# Squares built from the electrons' equations of motion: the out-of-plane π electrons of the molecule BN(S)C#C

The molecule C₂H₄BNS (SMILES BN(S)C#C, with its heavy atoms numbered from the left). Bond lengths in Å: B–N 1.40; C4–C5 1.20. We keep 4 electrons in 4 atom-centred combinations of RHF/6-31G* orbitals, and freeze the other 40. They are 1 = p(B), 2 = p(N), 3 = p(C4), 4 = p(C5). Only the Coulomb integrals (pp|qq) are kept, and the mean field of the others is included in h.

H = Σ h_pq E_pq + ½ Σ (pq|rs) (E_pq E_rs − δ_qr E_ps), where E_pq = a†_p↑ a_q↑ + a†_p↓ a_q↓. It is defined by these rounded integrals, in units of 10 millihartree, with h_pq = h_qp and (pq|rs) = (qp|rs) = (rs|pq). Any others are zero.
h11 = −84, h22 = −160, h33 = −137, h44 = −113, h12 = −13, h23 = −15, h24 = 4, h34 = −19
(11|11) = 49, (11|22) = 32, (11|33) = 20, (11|44) = 14, (22|22) = 71, (22|33) = 34, (22|44) = 20, (33|33) = 65, (33|44) = 36, (44|44) = 62

Proved bounds are rounded outwards, and the gaps between them come from the printed numbers. Means, estimates and other approximate numbers below are rounded one at a time, so a list of them can miss its exact total in the last digit, and one that shows as zero may just be small. The bounds and gains that are used to compare choices come from unrounded coefficients, so a proof with rounded ones can differ from them. Choices that are combined are tuned again together, so their gains do not simply add.

The aim is to bound the lowest energy E of 4 electrons from below, with one pair of squares for each spin orbital. Write a1 = a_1↑, s1↓ = 2 a†_1↓ a_1↓ − 1, z1 = E_11 − 1, T12 = E_12 + E_21 and |A|² = A†A. In these terms,
H = −338 + 6.5 z1 − 38.5 z2 − 14.5 z3 − 12 z4 − 13 T12 − 15 T23 + 4 T24 − 19 T34 + 24.5 z1² + 35.5 z2² + 32.5 z3² + 31 z4² + 32 z1 z2 + 20 z1 z3 + 14 z1 z4 + 34 z2 z3 + 20 z2 z4 + 36 z3 z4

## A trial state

For an upper bound use a Gutzwiller state ψ. Start from the determinant with these molecular orbitals, given as unnormalized combinations of orbitals 1 to 4:
two electrons in each of (7, 20, 4, −3) and (−1, 0, 14, 20)
Expand it in occupations of the original orbitals, and multiply each term by g_p for every doubly occupied p, with g = (0.65, 0.8, 0.9, 0.55).
Summing exactly over its determinants gives, after rounding,
⟨z⟩ ≈ (−0.72, 0.62, 0.00, 0.10), with the variances (0.21, 0.27, 0.36, 0.34)
⟨T12⟩ ≈ 1.31, ⟨T23⟩ ≈ 0.64, ⟨T24⟩ ≈ −0.49, ⟨T34⟩ ≈ 1.78
and E ≤ −400.14.

## The squares

The commutator [a_p, H] is a sum of hops h_pq a_q, plus a_p times the potential of the other electrons. Take an operator of that form, with adjustable coefficients:
B_p = (φ_p + Δ_p s_p↓) a_p + Σ f_pq a_q, with φ_p = v_p + Σ Λ_pq z_q, and both sums over q ≠ p.
If B_p were exactly [a_p, H − μN], and removing an electron from p and adding one to it each cost a sharp energy w, measured from the chemical potential μ, then w a_p + B_p and w a_p† − B_p† would both annihilate the ground state. Scaling w and B_p together only changes the weight of their squares, so our w needn't be that energy. So let G_p be (|w a_p + B_p|² + |w a_p† − B_p†|²)/4w, plus the same with the spins exchanged. Its terms with six fermion operators cancel, and expanding gives
G_p = w/2 + ½ Σ f_pq (1 − Λ_pq/2w) T_pq + Δ_p (2 z_p² − 1) + (1 + Δ_p/w) φ_p z_p + (Σ f_pq² + Δ_p² + φ_p²)/2w ≥ 0.
We allow an f_pq only where h_pq isn't zero. Then f_pq + f_qp ≈ 2 h_pq would pay for a whole hop, though it is usually best to pay for only part. Each Δ_p takes 2 Δ_p z_p² out of the repulsion, and the constant is least when w² ≈ Σ f_pq² + Δ_p² + v_p². Whatever hopping is left over can still be bounded by filling levels, and whatever repulsion is left over can be dropped, so long as it stays positive.

## Using only each orbital's own repulsion

Begin with every Λ = 0. For charges that add up to zero, the repulsion is at least about 11.6 Σ z², so equal Δ could be at most about 5.8. Tuning all the coefficients numerically, and keeping the best of five attempts after rounding, gives
w1 = 1, B1 = (0.9 + 0.5 s1↓) a1 − 0.6 a2
w2 = 39.5, B2 = (−26.8 + 9.5 s2↓) a2 − 25.4 a1 − 18.4 a3 + 7.2 a4
w3 = 16.3, B3 = (0.4 + 2.4 s3↓) a3 − 7.6 a2 − 14.2 a4
w4 = 22.1, B4 = (−1.9 + 10 s4↓) a4 + 4 a2 − 19.3 a3

Expanded and rounded, without the terms that round to zero, these give
G1 ≈ 0.7 + 1.4 z1 − 0.3 T12 + z1²
G2 ≈ 33.6 − 33.2 z2 − 12.7 T12 − 9.2 T23 + 3.6 T24 + 19 z2²
G3 ≈ 13.9 + 0.5 z3 − 3.8 T23 − 7.1 T34 + 4.8 z3²
G4 ≈ 12.2 − 2.8 z4 + 2 T24 − 9.7 T34 + 20 z4²

What the unrounded G leave is
H − Σ G ≈ −398.4 + 5.2 z1 − 5.3 z2 − 15 z3 − 9.2 z4 − 2 T23 − 1.6 T24 − 2.3 T34 + 23.5 z1² + 16.5 z2² + 27.7 z3² + 11 z4² + 32 z1 z2 + 20 z1 z3 + 14 z1 z4 + 34 z2 z3 + 20 z2 z4 + 36 z3 z4
Exact elimination shows that its quadratic part W(z), before rounding, is nonnegative for charges that add up to zero, so we can drop the square W(z − m), with the tuned centre m = (−0.32, 0.19, 0.39, −0.26), which has the same sum as z. With the unrounded coefficients, that leaves a constant of at least −395.87 and a matrix of terms in the E_pq whose eigenvalues, rounded down, are −5.85, 0.18, 0.24 and 0.35. Filling the lowest gives E ≥ −395.87 − 2·5.85 + 2·0.18 = −407.21.

The lower bound is at most 7.07 below the upper bound. Evaluating each nonnegative part in ψ shows where that slack lies.

| part | slack |
| --- | --- |
| G1 | 0.08 |
| G2 | 1.21 |
| G3 | 0.53 |
| G4 | 0.62 |
| the dropped square W(z − m) | 3.98 |
| the one-electron part, above its minimum | 0.63 |
| rounding of the total and of the rows above | 0.02 |

## Adding the other orbitals' charges

The Δ are limited by the patterns of charges on which W nearly vanishes, and it is smallest on about (0.6, −0.8, 1.0, −0.8). These squares make each charge fluctuate, but say nothing about how different charges are correlated, so the bound acts as if they fluctuated together in the cheapest way. A term Λ_pq lets G_p limit the covariance of z_p and z_q, so it should help most where the covariance that the bound assumes is furthest from that in ψ. The table has every pair. The last column is the gain from allowing that pair's two Λ (computed, allowing several squares for each orbital, and not proved).

| pair | covariance that the bound assumes | in ψ | gain |
| --- | --- | --- | --- |
| 1–2 | −0.20 | −0.19 | 0.72 |
| 1–3 | 0.25 | −0.01 | 1.78 |
| 1–4 | −0.20 | −0.01 | 1.34 |
| 2–3 | −0.34 | −0.05 | 1.78 |
| 2–4 | 0.27 | −0.02 | 1.89 |
| 3–4 | −0.34 | −0.30 | 0.88 |

A pair can help with others though not alone, so we start from all those in the table, and leave out each in turn, smallest gain first, if 90% of their combined gain remains. With several squares still allowed, all the pairs in the table would together gain about 2.84, and 2–3 and 2–4 alone give 2.58 of that. With nothing rounded and no margin left for rounding, the whole table would raise the bound from about −406.71 to −403.87 (computed, not proved). Tuning again as before, with just one G for each orbital, gives
w1 = 1, B1 = (1 + 0.5 s1↓) a1 − 0.6 a2
w2 = 40.4, B2 = (−30.8 + 12.7 s2↓ + 12.7 z3 + 10.2 z4) a2 − 24.6 a1 − 16.5 a3 + 7 a4
w3 = 32.1, B3 = (−1.3 + 7.3 s3↓ + 2.8 z2) a3 − 14.9 a2 − 27.1 a4
w4 = 12.2, B4 = (−0.1 + 5.9 s4↓ − 1.9 z2) a4 + 2.6 a2 − 10.3 a3

Expanded and rounded, without the terms that round to zero, these give
G1 ≈ 0.8 + 1.5 z1 − 0.3 T12 + z1²
G2 ≈ 32.7 − 40.5 z2 − 9.7 z3 − 7.8 z4 − 12.3 T12 − 7 T23 + 3.1 T24 + 25.4 z2² + 2 z3² + 1.3 z4² + 16.7 z2 z3 + 13.4 z2 z4 + 3.2 z3 z4
G3 ≈ 24.5 − 0.1 z2 − 1.6 z3 − 7.1 T23 − 13.6 T34 + 0.1 z2² + 14.6 z3² + 3.4 z2 z3
G4 ≈ 6.3 − 0.1 z4 + 1.4 T24 − 5.2 T34 + 0.1 z2² + 11.8 z4² − 2.8 z2 z4

What the unrounded G leave is
H − Σ G ≈ −402.3 + 5 z1 + 2.1 z2 − 3.2 z3 − 4.1 z4 − 0.4 T12 − 0.9 T23 − 0.5 T24 − 0.3 T34 + 23.5 z1² + 9.8 z2² + 15.9 z3² + 17.9 z4² + 32 z1 z2 + 20 z1 z3 + 14 z1 z4 + 13.9 z2 z3 + 9.4 z2 z4 + 32.8 z3 z4
Exact elimination shows that its quadratic part W(z), before rounding, is nonnegative for charges that add up to zero, so we can drop the square W(z − m), with the tuned centre m = (−0.41, 0.28, 0.13, 0), which has the same sum as z. With the unrounded coefficients, that leaves a constant of at least −390.26 and a matrix of terms in the E_pq whose eigenvalues, rounded down, are −4.72, −2.91, −2.78 and −2.37. Filling the lowest gives E ≥ −390.26 − 2·4.72 − 2·2.91 = −405.52.

The lower bound is at most 5.38 below the upper bound. Evaluating each nonnegative part in ψ shows where that slack lies.

| part | slack |
| --- | --- |
| G1 | 0.07 |
| G2 | 1.29 |
| G3 | 0.88 |
| G4 | 0.44 |
| the dropped square W(z − m) | 2.26 |
| the one-electron part, above its minimum | 0.42 |
| rounding of the total and of the rows above | 0.02 |

## Result

So −405.52 ≤ E ≤ −400.14 is proved for this Hamiltonian. The window is 5.38 wide (about 54 millihartree). Diagonalizing in floating point gives E ≈ −400.32, which isn't part of the proof.

# The same method for the π electrons of the radical [CH2]NC=NC

The radical C₃H₇N₂ (SMILES [CH2]NC=NC, with its heavy atoms numbered from the left). Bond lengths in Å: C1–N2 1.35; C3–N4 1.28. We keep 5 electrons in 4 atom-centred combinations of ROHF/6-31G* orbitals of the doublet, and freeze the other 34. They are 1 = p(C1), 2 = p(N2), 3 = p(C3), 4 = p(N4). Only the Coulomb integrals (pp|qq) are kept, and the mean field of the others is included in h.

H = Σ h_pq E_pq + ½ Σ (pq|rs) (E_pq E_rs − δ_qr E_ps), where E_pq = a†_p↑ a_q↑ + a†_p↓ a_q↓. It is defined by these rounded integrals, in units of 5 millihartree, with h_pq = h_qp and (pq|rs) = (qp|rs) = (rs|pq). Any others are zero.
h11 = −272, h22 = −378, h33 = −318, h44 = −295, h12 = −26, h13 = 1, h23 = −29, h24 = 5, h34 = −34
(11|11) = 113, (11|22) = 65, (11|33) = 40, (11|44) = 29, (22|22) = 139, (22|33) = 67, (22|44) = 45, (33|33) = 124, (33|44) = 71, (44|44) = 141

The aim is to bound the lowest energy E of 5 electrons from below, with one pair of squares for each spin orbital. Write a1 = a_1↑, s1↓ = 2 a†_1↓ a_1↓ − 1, z1 = E_11 − 1, T12 = E_12 + E_21 and |A|² = A†A. In these terms,
H = −946 − 81.5 z1 − 131.5 z2 − 78 z3 − 79.5 z4 − 26 T12 + T13 − 29 T23 + 5 T24 − 34 T34 + 56.5 z1² + 69.5 z2² + 62 z3² + 70.5 z4² + 65 z1 z2 + 40 z1 z3 + 29 z1 z4 + 67 z2 z3 + 45 z2 z4 + 71 z3 z4

## A trial state

For an upper bound use a Gutzwiller state ψ. Start from the determinant with these molecular orbitals, given as unnormalized combinations of orbitals 1 to 4:
two electrons in each of (11, 20, 5, −2) and (−2, 0, 11, 20)
one up electron in (20, −10, −4, 5)
Expand it in occupations of the original orbitals, and multiply each term by g_p for every doubly occupied p, with g = (0.6, 0.75, 0.9, 0.5).
Summing exactly over its determinants gives, after rounding,
⟨z⟩ ≈ (0.14, 0.67, −0.07, 0.25), with the variances (0.14, 0.25, 0.37, 0.32)
⟨T12⟩ ≈ 0.76, ⟨T13⟩ ≈ −0.09, ⟨T23⟩ ≈ 0.85, ⟨T24⟩ ≈ −0.61, ⟨T34⟩ ≈ 1.67
and E ≤ −1081.85.

## Using only each orbital's own repulsion

Begin with every Λ = 0. For charges that add up to zero, the repulsion is at least about 25.2 Σ z², so equal Δ could be at most about 12.6. Tuning all the coefficients numerically, and keeping the best of five attempts after rounding, gives
w1 = 13.4, B1 = (−5.8 + 10.6 s1↓) a1 − 7.3 a2 + 3.3 a3
w2 = 32.4, B2 = (−22.8 + 14.4 s2↓) a2 − 17.7 a1 − 16.5 a3 + 7.6 a4
w3 = 34.7, B3 = (−0.5 + 8.6 s3↓) a3 + 8.6 a1 − 17.6 a2 − 27.3 a4
w4 = 37.8, B4 = (−14.9 + 19.9 s4↓) a4 + 8.9 a2 − 29.7 a3

Expanded and rounded, without the terms that round to zero, these give
G1 ≈ 3.9 − 10.4 z1 − 3.7 T12 + 1.7 T13 + 21.2 z1²
G2 ≈ 22.9 − 32.9 z2 − 8.9 T12 − 8.3 T23 + 3.8 T24 + 28.8 z2²
G3 ≈ 26.1 − 0.6 z3 + 4.3 T13 − 8.8 T23 − 13.7 T34 + 17.2 z3²
G4 ≈ 19.9 − 22.7 z4 + 4.5 T24 − 14.9 T34 + 39.8 z4²

What the unrounded G leave is
H − Σ G ≈ −1018.9 − 71.1 z1 − 98.6 z2 − 77.4 z3 − 56.8 z4 − 13.5 T12 − 5 T13 − 12 T23 − 3.3 T24 − 5.5 T34 + 35.3 z1² + 40.7 z2² + 44.8 z3² + 30.7 z4² + 65 z1 z2 + 40 z1 z3 + 29 z1 z4 + 67 z2 z3 + 45 z2 z4 + 71 z3 z4
Exact elimination shows that its quadratic part W(z), before rounding, is nonnegative for charges that add up to zero, so we can drop the square W(z − m), with the tuned centre m = (0.25, 0.48, 0.01, 0.26), which has the same sum as z. With the unrounded coefficients, that leaves a constant of at least −976.16 and a matrix of terms in the E_pq whose eigenvalues, rounded down, are −44.98, −14.62, −6.48 and −6.23. Filling the lowest gives E ≥ −976.16 − 2·44.98 − 2·14.62 − 6.48 = −1101.84.

The lower bound is at most 19.99 below the upper bound.

| part | slack |
| --- | --- |
| G1 | 2.94 |
| G2 | 4.99 |
| G3 | 2.01 |
| G4 | 1.86 |
| the dropped square W(z − m) | 6.51 |
| the one-electron part, above its minimum | 1.67 |
| rounding of the total and of the rows above | 0.01 |

## Adding the other orbitals' charges

The Δ are limited by the patterns of charges on which W nearly vanishes, and it is smallest on about (0.5, −0.7, 1.0, −0.8). The table has every pair. The last column is the gain from allowing that pair's two Λ (computed, allowing several squares for each orbital, and not proved).

| pair | covariance that the bound assumes | in ψ | gain |
| --- | --- | --- | --- |
| 1–2 | −0.15 | −0.11 | 2.10 |
| 1–3 | 0.19 | −0.01 | 2.54 |
| 1–4 | −0.15 | −0.01 | 1.81 |
| 2–3 | −0.28 | −0.10 | 2.21 |
| 2–4 | 0.22 | −0.04 | 2.72 |
| 3–4 | −0.29 | −0.26 | 2.51 |

A pair can help with others though not alone, so we start from all those in the table, and leave out each in turn, smallest gain first, if 90% of their combined gain remains. With several squares still allowed, all the pairs in the table would together gain about 4.33, and 2–4 and 3–4 alone give 4.11 of that. Tuning again as before, with just one G for each orbital, gives
w1 = 23.1, B1 = (−9.6 + 18.9 s1↓) a1 − 12.2 a2 + 4 a3
w2 = 22.5, B2 = (−15.8 + 11.4 s2↓ − 4.7 z4) a2 − 11.9 a1 − 10.7 a3 + 5.1 a4
w3 = 48.2, B3 = (−3.1 + 18.9 s3↓ + 9.8 z4) a3 + 8.4 a1 − 23 a2 − 34.2 a4
w4 = 48.5, B4 = (−18.7 + 29.2 s4↓ − 3 z2 + 15.8 z3) a4 + 10.3 a2 − 32 a3

Expanded and rounded, without the terms that round to zero, these give
G1 ≈ 5.9 − 17.5 z1 − 6.1 T12 + 2 T13 + 37.8 z1²
G2 ≈ 14.6 − 23.8 z2 + 3.3 z4 − 6 T12 − 5.4 T23 + 2.8 T24 + 22.8 z2² + 0.5 z4² − 7.1 z2 z4
G3 ≈ 27.4 − 4.3 z3 − 0.6 z4 + 4.2 T13 − 11.5 T23 − 15.4 T34 + 37.8 z3² + z4² + 13.6 z3 z4
G4 ≈ 19.1 + 1.2 z2 − 6.1 z3 − 30 z4 + 5.3 T24 − 13.4 T34 + 0.1 z2² + 2.6 z3² + 58.4 z4² − z2 z3 − 4.8 z2 z4 + 25.3 z3 z4

What the unrounded G leave is
H − Σ G ≈ −1013 − 64 z1 − 108.9 z2 − 67.6 z3 − 52.2 z4 − 14 T12 − 5.2 T13 − 12.2 T23 − 3.1 T24 − 5.2 T34 + 18.7 z1² + 46.6 z2² + 21.6 z3² + 10.6 z4² + 65 z1 z2 + 40 z1 z3 + 29 z1 z4 + 68 z2 z3 + 56.9 z2 z4 + 32 z3 z4
Exact elimination shows that its quadratic part W(z), before rounding, is nonnegative for charges that add up to zero, so we can drop the square W(z − m), with the tuned centre m = (0.28, 0.49, −0.03, 0.26), which has the same sum as z. With the unrounded coefficients, that leaves a constant of at least −967.73 and a matrix of terms in the E_pq whose eigenvalues, rounded down, are −46.52, −14.87, −6.99 and −6.96. Filling the lowest gives E ≥ −967.73 − 2·46.52 − 2·14.87 − 6.99 = −1097.5.

The lower bound is at most 15.65 below the upper bound.

| part | slack |
| --- | --- |
| G1 | 4.70 |
| G2 | 3.89 |
| G3 | 2.60 |
| G4 | 2.88 |
| the dropped square W(z − m) | 0.14 |
| the one-electron part, above its minimum | 1.44 |

## Result

So −1097.50 ≤ E ≤ −1081.85 is proved for this Hamiltonian. The window is 15.65 wide (about 78 millihartree). Diagonalizing in floating point gives E ≈ −1082.07, which isn't part of the proof.

# The same method for one C–N π bond and one C–O π bond of the molecule CC1=NC(=O)N1

The molecule C₃H₄N₂O (SMILES CC1=NC(=O)N1, with its heavy atoms numbered from the left). Bond lengths in Å: C2–N3 1.31; C4–O 1.18. We keep 4 electrons in 4 atom-centred combinations of RHF/6-31G orbitals, and freeze the other 40. They are 1 = p(C2), 2 = p(N3), 3 = p(C4), 4 = p(O). Only the Coulomb integrals (pp|qq) are kept, and the mean field of the others is included in h.

H = Σ h_pq E_pq + ½ Σ (pq|rs) (E_pq E_rs − δ_qr E_ps), where E_pq = a†_p↑ a_q↑ + a†_p↓ a_q↓. It is defined by these rounded integrals, in units of 10 millihartree, with h_pq = h_qp and (pq|rs) = (qp|rs) = (rs|pq). Any others are zero.
h11 = −106, h22 = −139, h33 = −139, h44 = −152, h12 = −17, h13 = 1, h23 = −13, h24 = 2, h34 = −19
(11|11) = 61, (11|22) = 34, (11|33) = 26, (11|44) = 17, (22|22) = 70, (22|33) = 32, (22|44) = 21, (33|33) = 65, (33|44) = 38, (44|44) = 82

The aim is to bound the lowest energy E of 4 electrons from below, with one pair of squares for each spin orbital. Write a1 = a_1↑, s1↓ = 2 a†_1↓ a_1↓ − 1, z1 = E_11 − 1, T12 = E_12 + E_21 and |A|² = A†A. In these terms,
H = −368 + 1.5 z1 − 17 z2 − 10.5 z3 − 35 z4 − 17 T12 + T13 − 13 T23 + 2 T24 − 19 T34 + 30.5 z1² + 35 z2² + 32.5 z3² + 41 z4² + 34 z1 z2 + 26 z1 z3 + 17 z1 z4 + 32 z2 z3 + 21 z2 z4 + 38 z3 z4

## A trial state

For an upper bound use a Gutzwiller state ψ. Start from the determinant with these molecular orbitals, given as unnormalized combinations of orbitals 1 to 4:
two electrons in each of (−2, 0, 9, 20) and (16, 20, 5, −1)
Expand it in occupations of the original orbitals, and multiply each term by g_p for every doubly occupied p, with g = (0.55, 0.8, 0.9, 0.5).
Summing exactly over its determinants gives, after rounding,
⟨z⟩ ≈ (−0.26, 0.20, −0.26, 0.31), with the variances (0.31, 0.33, 0.34, 0.31)
⟨T12⟩ ≈ 1.74, ⟨T13⟩ ≈ 0.20, ⟨T23⟩ ≈ 0.58, ⟨T24⟩ ≈ −0.16, ⟨T34⟩ ≈ 1.72
and E ≤ −422.67.

## Using only each orbital's own repulsion

Begin with every Λ = 0. For charges that add up to zero, the repulsion is at least about 14.48 Σ z², so equal Δ could be at most about 7.2. Tuning all the coefficients numerically, and keeping the best of five attempts after rounding, gives
w1 = 14.6, B1 = (7.4 + 8 s1↓) a1 − 11.5 a2 − 0.6 a3
w2 = 23.7, B2 = (−5.6 + 7.1 s2↓) a2 − 18.7 a1 − 11.9 a3 + 2 a4
w3 = 21.6, B3 = (4.5 + 5.6 s3↓) a3 − 0.9 a1 − 10.8 a2 − 17.5 a4
w4 = 21.4, B4 = (−10.2 + 11.1 s4↓) a4 + 1.8 a2 − 17.3 a3

Expanded and rounded, without the terms that round to zero, these give
G1 ≈ 7.9 + 11.5 z1 − 5.8 T12 − 0.3 T13 + 16 z1²
G2 ≈ 16.9 − 7.3 z2 − 9.4 T12 − 6 T23 + T24 + 14.2 z2²
G3 ≈ 16.2 + 5.7 z3 − 0.5 T13 − 5.4 T23 − 8.8 T34 + 11.2 z3²
G4 ≈ 12 − 15.5 z4 + 0.9 T24 − 8.7 T34 + 22.2 z4²

What the unrounded G leave is
H − Σ G ≈ −421 − 10 z1 − 9.7 z2 − 16.2 z3 − 19.5 z4 − 1.9 T12 + 1.8 T13 − 1.7 T23 + 0.1 T24 − 1.6 T34 + 14.5 z1² + 20.8 z2² + 21.3 z3² + 18.8 z4² + 34 z1 z2 + 26 z1 z3 + 17 z1 z4 + 32 z2 z3 + 21 z2 z4 + 38 z3 z4
Exact elimination shows that its quadratic part W(z), before rounding, is nonnegative for charges that add up to zero, so we can drop the square W(z − m), with the tuned centre m = (−0.22, 0.07, −0.13, 0.28), which has the same sum as z. With the unrounded coefficients, that leaves a constant of at least −365.69 and a matrix of terms in the E_pq whose eigenvalues, rounded down, are −17.43, −14.56, −14.47 and −9.44. Filling the lowest gives E ≥ −365.69 − 2·17.43 − 2·14.56 = −429.67.

The lower bound is at most 7.00 below the upper bound.

| part | slack |
| --- | --- |
| G1 | 1.00 |
| G2 | 0.91 |
| G3 | 1.02 |
| G4 | 1.24 |
| the dropped square W(z − m) | 2.02 |
| the one-electron part, above its minimum | 0.81 |

## Adding the other orbitals' charges

The Δ are limited by the patterns of charges on which W nearly vanishes, and it is smallest on about (0.6, −0.9, 1.0, −0.8). The table has every pair. The last column is the gain from allowing that pair's two Λ (computed, allowing several squares for each orbital, and not proved).

| pair | covariance that the bound assumes | in ψ | gain |
| --- | --- | --- | --- |
| 1–2 | −0.26 | −0.28 | 0.86 |
| 1–3 | 0.27 | −0.01 | 0.69 |
| 1–4 | −0.21 | −0.02 | 0.54 |
| 2–3 | −0.35 | −0.04 | 0.66 |
| 2–4 | 0.27 | −0.01 | 0.72 |
| 3–4 | −0.28 | −0.29 | 0.98 |

A pair can help with others though not alone, so we start from all those in the table, and leave out each in turn, smallest gain first, if 90% of their combined gain remains. With several squares still allowed, all the pairs in the table would together gain about 1.64, and 1–2, 2–4 and 3–4 alone give 1.63 of that. Tuning again as before, with just one G for each orbital, gives
w1 = 21.3, B1 = (10.1 + 13.4 s1↓ + 8.2 z2) a1 − 13.6 a2 − 0.5 a3
w2 = 30.5, B2 = (−4.3 + 12.4 s2↓ + 6.6 z1 − 2.9 z4) a2 − 21.5 a1 − 14.1 a3 + 2.3 a4
w3 = 20.4, B3 = (7.8 + 3.7 s3↓ − 11.4 z4) a3 − 0.5 a1 − 9.4 a2 − 21.2 a4
w4 = 18.6, B4 = (−8.6 + 11.4 s4↓ + 1.2 z2 + 8.5 z3) a4 + 1.3 a2 − 11.7 a3

Expanded and rounded, without the terms that round to zero, these give
G1 ≈ 8.2 + 16.5 z1 + 3.9 z2 − 5.5 T12 − 0.3 T13 + 26.8 z1² + 1.6 z2² + 13.4 z1 z2
G2 ≈ 16.6 − 0.9 z1 − 6 z2 + 0.4 z4 − 9.6 T12 − 7.1 T23 + 1.2 T24 + 0.7 z1² + 24.8 z2² + 0.1 z4² + 9.3 z1 z2 − 0.6 z1 z4 − 4.1 z2 z4
G3 ≈ 21.5 + 9.2 z3 − 4.4 z4 − 0.3 T13 − 4.7 T23 − 13.6 T34 + 7.4 z3² + 3.2 z4² − 13.5 z3 z4
G4 ≈ 7.1 − 0.6 z2 − 3.9 z3 − 13.9 z4 + 0.6 T24 − 4.5 T34 + 1.9 z3² + 22.8 z4² + 0.5 z2 z3 + 1.9 z2 z4 + 13.7 z3 z4

What the unrounded G leave is
H − Σ G ≈ −421.4 − 14 z1 − 14.3 z2 − 15.8 z3 − 17.2 z4 − 1.9 T12 + 1.5 T13 − 1.3 T23 + 0.2 T24 − 0.9 T34 + 3 z1² + 8.6 z2² + 23.2 z3² + 14.9 z4² + 11.4 z1 z2 + 26 z1 z3 + 17.6 z1 z4 + 31.5 z2 z3 + 23.1 z2 z4 + 37.8 z3 z4
Exact elimination shows that its quadratic part W(z), before rounding, is nonnegative for charges that add up to zero, so we can drop the square W(z − m), with the tuned centre m = (0.06, −0.1, −0.29, 0.33), which has the same sum as z. With the unrounded coefficients, that leaves a constant of at least −350.22 and a matrix of terms in the E_pq whose eigenvalues, rounded down, are −20.25, −18.58, −18.58 and −13.85. Filling the lowest gives E ≥ −350.22 − 2·20.25 − 2·18.58 = −427.88.

The lower bound is at most 5.21 below the upper bound.

| part | slack |
| --- | --- |
| G1 | 1.46 |
| G2 | 1.12 |
| G3 | 0.95 |
| G4 | 0.99 |
| the dropped square W(z − m) | 0.18 |
| the one-electron part, above its minimum | 0.50 |
| rounding of the total and of the rows above | 0.01 |

## Result

So −427.88 ≤ E ≤ −422.67 is proved for this Hamiltonian. The window is 5.21 wide (about 52 millihartree). Diagonalizing in floating point gives E ≈ −422.79, which isn't part of the proof.

# The same method for three C–C π bonds of cycloheptatriene

Cycloheptatriene (C₇H₈, SMILES C1=CC=CC=CC1, with its heavy atoms numbered from the left). Bond lengths in Å: C1–C2, C5–C6 1.34; C3–C4 1.35. We keep 6 electrons in 6 atom-centred combinations of RHF/6-31G orbitals, and freeze the other 44. They are 1 = p(C1), 2 = p(C2), 3 = p(C3), 4 = p(C4), 5 = p(C5), 6 = p(C6). Only the Coulomb integrals (pp|qq) are kept, and the mean field of the others is included in h. Off-diagonal elements of h that are smaller than 20 millihartree are dropped.

H = Σ h_pq E_pq + ½ Σ (pq|rs) (E_pq E_rs − δ_qr E_ps), where E_pq = a†_p↑ a_q↑ + a†_p↓ a_q↓. It is defined by these rounded integrals, in units of 5 millihartree, with h_pq = h_qp and (pq|rs) = (qp|rs) = (rs|pq). Any others are zero.
h11 = −290, h22 = −311, h33 = −315, h44 = −315, h55 = −311, h66 = −290, h12 = −31, h16 = −10, h23 = −23, h34 = −31, h45 = −23, h56 = −31
(11|11) = 123, (11|22) = 66, (11|33) = 40, (11|44) = 34, (11|55) = 35, (11|66) = 46, (22|22) = 124, (22|33) = 63, (22|44) = 41, (22|55) = 35, (22|66) = 35, (33|33) = 124, (33|44) = 66, (33|55) = 41, (33|66) = 34, (44|44) = 124, (44|55) = 63, (44|66) = 40, (55|55) = 124, (55|66) = 66, (66|66) = 123

The aim is to bound the lowest energy E of 6 electrons from below, with one pair of squares for each spin orbital. Write a1 = a_1↑, s1↓ = 2 a†_1↓ a_1↓ − 1, z1 = E_11 − 1, T12 = E_12 + E_21 and |A|² = A†A. In these terms,
H = −1127 − 7.5 z1 − 9 z2 − 9 z3 − 9 z4 − 9 z5 − 7.5 z6 − 31 T12 − 10 T16 − 23 T23 − 31 T34 − 23 T45 − 31 T56 + 61.5 z1² + 62 z2² + 62 z3² + 62 z4² + 62 z5² + 61.5 z6² + 66 z1 z2 + 40 z1 z3 + 34 z1 z4 + 35 z1 z5 + 46 z1 z6 + 63 z2 z3 + 41 z2 z4 + 35 z2 z5 + 35 z2 z6 + 66 z3 z4 + 41 z3 z5 + 34 z3 z6 + 63 z4 z5 + 40 z4 z6 + 66 z5 z6

## A trial state

For an upper bound use a Gutzwiller state ψ. Start from the determinant with these molecular orbitals, given as unnormalized combinations of orbitals 1 to 6:
two electrons in each of (−3, 3, 20, 20, 3, −3), (20, 17, 3, −2, −1, 2) and (2, −1, −2, 3, 17, 20)
Expand it in occupations of the original orbitals, and multiply each term by g_p for every doubly occupied p, with g = (0.55, 0.8, 0.65, 0.65, 0.8, 0.55).
Summing exactly over its determinants gives, after rounding,
⟨z⟩ ≈ (−0.01, 0.02, −0.01, −0.01, 0.02, −0.01), with the variances (0.31, 0.33, 0.32, 0.32, 0.33, 0.31)
⟨T12⟩ ≈ 1.76, ⟨T16⟩ ≈ 0.34, ⟨T23⟩ ≈ 0.55, ⟨T34⟩ ≈ 1.71, ⟨T45⟩ ≈ 0.55, ⟨T56⟩ ≈ 1.76
and E ≤ −1259.19.

## Using only each orbital's own repulsion

Begin with every Λ = 0. For charges that add up to zero, the repulsion is at least about 21.2 Σ z², so equal Δ could be at most about 10.6. Tuning all the coefficients numerically, and keeping the best of five attempts after rounding, gives
w1 = 28.8, B1 = (0.4 + 11.9 s1↓) a1 − 23.8 a2 − 11 a6
w2 = 42.2, B2 = (−0.4 + 10.3 s2↓) a2 − 34.8 a1 − 21.4 a3
w3 = 28.1, B3 = (−0.1 + 9.9 s3↓) a3 − 14.2 a2 − 22.1 a4
w4 = 28.1, B4 = (−0.1 + 9.9 s4↓) a4 − 22.1 a3 − 14.3 a5
w5 = 42.2, B5 = (−0.4 + 10.3 s5↓) a5 − 21.4 a4 − 34.8 a6
w6 = 28.8, B6 = (0.4 + 11.9 s6↓) a6 − 11 a1 − 23.8 a5

Expanded and rounded, without the terms that round to zero, these give
G1 ≈ 16.9 + 0.6 z1 − 11.9 T12 − 5.5 T16 + 23.8 z1²
G2 ≈ 31.8 − 0.5 z2 − 17.4 T12 − 10.7 T23 + 20.6 z2²
G3 ≈ 18.2 − 0.1 z3 − 7.1 T23 − 11.1 T34 + 19.8 z3²
G4 ≈ 18.2 − 0.1 z4 − 11.1 T34 − 7.2 T45 + 19.8 z4²
G5 ≈ 31.8 − 0.5 z5 − 10.7 T45 − 17.4 T56 + 20.6 z5²
G6 ≈ 16.9 + 0.6 z6 − 5.5 T16 − 11.9 T56 + 23.8 z6²

What the unrounded G leave is
H − Σ G ≈ −1260.9 − 8.1 z1 − 8.5 z2 − 8.9 z3 − 8.9 z4 − 8.5 z5 − 8.1 z6 − 1.7 T12 + T16 − 5.2 T23 − 8.9 T34 − 5.2 T45 − 1.7 T56 + 37.7 z1² + 41.4 z2² + 42.2 z3² + 42.2 z4² + 41.4 z5² + 37.7 z6² + 66 z1 z2 + 40 z1 z3 + 34 z1 z4 + 35 z1 z5 + 46 z1 z6 + 63 z2 z3 + 41 z2 z4 + 35 z2 z5 + 35 z2 z6 + 66 z3 z4 + 41 z3 z5 + 34 z3 z6 + 63 z4 z5 + 40 z4 z6 + 66 z5 z6
Exact elimination shows that its quadratic part W(z), before rounding, is nonnegative for charges that add up to zero, so we can drop the square W(z − m), with the tuned centre m = (0, 0, 0, 0, 0, 0), which has the same sum as z. With the unrounded coefficients, that leaves a constant of at least −1210 and a matrix of terms in the E_pq whose eigenvalues, rounded down, are −20.12, −11.82, −8.24, −8.22, −5.01 and 2.52. Filling the lowest gives E ≥ −1210 − 2·20.12 − 2·11.82 − 2·8.24 = −1290.36.

The lower bound is at most 31.17 below the upper bound.

| part | slack |
| --- | --- |
| G1 | 1.54 |
| G2 | 2.14 |
| G3 | 1.78 |
| G4 | 1.81 |
| G5 | 2.14 |
| G6 | 1.54 |
| the dropped square W(z − m) | 17.22 |
| the one-electron part, above its minimum | 2.99 |
| rounding of the total and of the rows above | 0.01 |

## Adding the other orbitals' charges

The Δ are limited by the patterns of charges on which W nearly vanishes, and it is smallest on about (−0.9, 1.0, −0.9, 0.9, −1.0, 0.9). The table has the ten pairs with the largest (pp|qq) + |h_pq|, and we try no others. The last column is the gain from allowing that pair's two Λ (computed, allowing several squares for each orbital, and not proved).

| pair | covariance that the bound assumes | in ψ | gain |
| --- | --- | --- | --- |
| 1–2 | −0.33 | −0.28 | 2.15 |
| 1–3 | 0.31 | −0.01 | 5.17 |
| 1–6 | −0.29 | −0.01 | 3.91 |
| 2–3 | −0.35 | −0.03 | 5.18 |
| 2–4 | 0.35 | −0.01 | 4.66 |
| 3–4 | −0.32 | −0.26 | 2.31 |
| 3–5 | 0.35 | −0.01 | 4.66 |
| 4–5 | −0.35 | −0.03 | 5.18 |
| 4–6 | 0.31 | −0.01 | 5.17 |
| 5–6 | −0.33 | −0.28 | 2.15 |

A pair can help with others though not alone, so we start from all those in the table, and leave out each in turn, smallest gain first, if 90% of their combined gain remains. With several squares still allowed, all the pairs in the table would together gain about 14.51, and 1–3, 1–6, 3–4, 4–5, 4–6 and 5–6 alone give 13.12 of that. Tuning again as before, with just one G for each orbital, gives
w1 = 30.7, B1 = (0.5 + 15.1 s1↓ − 3.9 z3 + 0.1 z6) a1 − 24.9 a2 − 9.7 a6
w2 = 44.9, B2 = (−0.4 + 12.5 s2↓) a2 − 36.4 a1 − 23.2 a3
w3 = 40.6, B3 = (−0.2 + 15.1 s3↓ − 7.1 z1 + 2 z4) a3 − 20.9 a2 − 30.6 a4
w4 = 55, B4 = (−0.4 + 27.7 s4↓ + 19.2 z3 + 33.1 z5 + 19.1 z6) a4 − 35.2 a3 − 19.9 a5
w5 = 61, B5 = (−0.6 + 20.2 s5↓ + 2.5 z4 + 3.5 z6) a5 − 30.9 a4 − 47.2 a6
w6 = 44.4, B6 = (0.7 + 29.3 s6↓ + 11.1 z1 + 3.4 z4 + 29.9 z5) a6 − 12.3 a1 − 23.4 a5

Expanded and rounded, without the terms that round to zero, these give
G1 ≈ 15.6 + 0.7 z1 − 0.1 z3 − 12.5 T12 − 4.8 T16 + 30.2 z1² + 0.2 z3² − 5.8 z1 z3 + 0.1 z1 z6
G2 ≈ 32.4 − 0.5 z2 − 18.2 T12 − 11.6 T23 + 25 z2²
G3 ≈ 24.9 − 0.3 z3 − 10.5 T23 − 14.9 T34 + 0.6 z1² + 30.2 z3² − 9.7 z1 z3 − 0.3 z1 z4 + 2.7 z3 z4
G4 ≈ 21.6 − 0.1 z3 − 0.6 z4 − 0.2 z5 − 0.1 z6 − 14.5 T34 − 7 T45 + 3.4 z3² + 55.4 z4² + 10 z5² + 3.3 z6² + 28.9 z3 z4 + 11.6 z3 z5 + 6.7 z3 z6 + 49.8 z4 z5 + 28.7 z4 z6 + 11.5 z5 z6
G5 ≈ 39.7 − 0.8 z5 − 15.1 T45 − 22.9 T56 + 0.1 z4² + 40.4 z5² + 0.1 z6² + 3.3 z4 z5 + 0.1 z4 z6 + 4.7 z5 z6
G6 ≈ 10.4 + 0.2 z1 + 0.1 z4 + 0.5 z5 + 1.2 z6 − 5.4 T16 − 7.8 T56 + 1.4 z1² + 0.1 z4² + 10.1 z5² + 58.6 z6² + 0.9 z1 z4 + 7.5 z1 z5 + 18.4 z1 z6 + 2.3 z4 z5 + 5.6 z4 z6 + 49.6 z5 z6

What the unrounded G leave is
H − Σ G ≈ −1271.8 − 8.5 z1 − 8.5 z2 − 8.5 z3 − 8.4 z4 − 8.4 z5 − 8.5 z6 − 0.4 T12 + 0.2 T16 − T23 − 1.5 T34 − 0.9 T45 − 0.3 T56 + 29.3 z1² + 37 z2² + 28.2 z3² + 6.4 z4² + 1.6 z5² − 0.5 z6² + 66 z1 z2 + 55.6 z1 z3 + 33.5 z1 z4 + 27.5 z1 z5 + 27.4 z1 z6 + 63 z2 z3 + 41 z2 z4 + 35 z2 z5 + 35 z2 z6 + 34.4 z3 z4 + 29.4 z3 z5 + 27.3 z3 z6 + 7.6 z4 z5 + 5.5 z4 z6 + 0.2 z5 z6
Exact elimination shows that its quadratic part W(z), before rounding, is nonnegative for charges that add up to zero, so we can drop the square W(z − m), with the tuned centre m = (−0.05, 0.02, 0.01, 0, −0.03, 0.05), which has the same sum as z. With the unrounded coefficients, that leaves a constant of at least −1218.12 and a matrix of terms in the E_pq whose eigenvalues, rounded down, are −10.94, −9.6, −8.97, −8.94, −8.3 and −6.95. Filling the lowest gives E ≥ −1218.12 − 2·10.94 − 2·9.6 − 2·8.97 = −1277.14.

The lower bound is at most 17.95 below the upper bound.

| part | slack |
| --- | --- |
| G1 | 1.62 |
| G2 | 2.30 |
| G3 | 2.99 |
| G4 | 3.72 |
| G5 | 3.07 |
| G6 | 3.06 |
| the dropped square W(z − m) | 0.58 |
| the one-electron part, above its minimum | 0.60 |
| rounding of the total and of the rows above | 0.01 |

## Result

So −1277.14 ≤ E ≤ −1259.19 is proved for this Hamiltonian. The window is 17.95 wide (about 90 millihartree). Diagonalizing in floating point gives E ≈ −1260.94, which isn't part of the proof.